6 repelling beads joined by 7 springs

Classical beads a to f move in a plane. Each of the springs ab, bc, bd, be, bf, cd, de has the energy r²/2, and each of the 15 pairs of beads adds −ln r, r being their distance. Springs can cross. Enclose the lowest energy E₀.

Bounds are rounded outwards (lower ones down, upper ones up), the best c down, and energies in other dimensions up. Unless stated otherwise, gaps come from the printed bounds.

For any w > 0, −ln r ≥ m(w) − wr²/2 with m = (1 + ln w)/2, and equality at w = 1/r². Giving each pair a weight w leaves Σ m(w) plus a quadratic form in the positions, with the matrix Ω = L − L(w), where L is the springs' graph Laplacian and L(w) that of the weights. So Ω ⪰ 0 proves E₀ ≥ Σ m(w).

Equal weights. The degrees are 1, 5, 2, 3, 2, 1, and det(λ − L) = λ(λ − 1)²(λ − 2)(λ − 4)(λ − 6). Its lowest nonzero root, 1, must cover the eigenvalue 6w of L(w), so w = 0.1666 (rounded down) and E₀ ≥ −5.95.

Paths. There are 7, 8 pairs at graph distances D = 1, 2. Try w = c/D². By Cauchy–Schwarz a pair's r² is at most D times the sum of r² along a shortest path, so it loads each spring there by c/D, shared equally among such paths. The loads, divided by c, are
ab bf: 1 + 4/2 = 3
bc be: 1 + (5/2)/2 = 2.25
bd: 1 + 2/2 = 2
cd de: 1 + (1/2)/2 = 1.25
Loads up to 1 keep Ω ⪰ 0, so c ≈ 0.3333. The unrounded c gives m ≈ −0.0493, −0.7425 and E₀ ≥ −6.29. Testing Ω directly allows c = 0.4444, for −4.13.

Free weights. E is convex in the Gram matrix of the beads, so its minimum in 5 dimensions is easy to find, and its unrounded distances give the best w, here rounded down.
pairs | D | r | w | m | r in 2D
ab bf | 1 | 1.789 | 0.312 | −0.0824 | 1.79
bc be | 1 | 1.508 | 0.439 | 0.0884 | 1.52
bd | 1 | 1.319 | 0.574 | 0.2224 | 1.34
cd de | 1 | 1.076 | 0.864 | 0.4269 | 1.04
ac ae cf ef | 2 | 2.875 | 0.12 | −0.5601 | 2.50–3.31
ad df | 2 | 2.888 | 0.119 | −0.5643 | 2.94
af | 2 | 2.478 | 0.162 | −0.4101 | 2.29
ce | 2 | 2.099 | 0.227 | −0.2414 | 2.05
Ω has the diagonal 0.167, 2.924, 0.23, 0.46, 0.23, 0.167, and exact elimination finds only the positive pivots 0.167, 0.09, 0.09, 0.009, 0.002. So E₀ ≥ −2.94. Weights of 14 digits (<0.01 s) give −2.902, and with the best of 150 descents in 2D,
−2.902 ≤ E₀ ≤ −2.812.

Relative to the spring energy, which the virial theorem fixes at 7.5, the gap is 42% with equal weights, 46% with paths, 18% with the best c and 1.2% with free weights. The relaxed optimum spans 3 dimensions (numerically), with Σx² = 7.28, 3.07, 2.20 along its principal axes. The trial has Σx² = 7.98, 4.72. Of the gap, from unrounded values, 0.8% is the quadratic form Ω, and the tangents lose 99.2%, led by the rows of ac (88.6%), af (6.6%) and cd (2.0%). The best energies found in 1D (−0.882) and in 3D (−2.901) obey the same bound.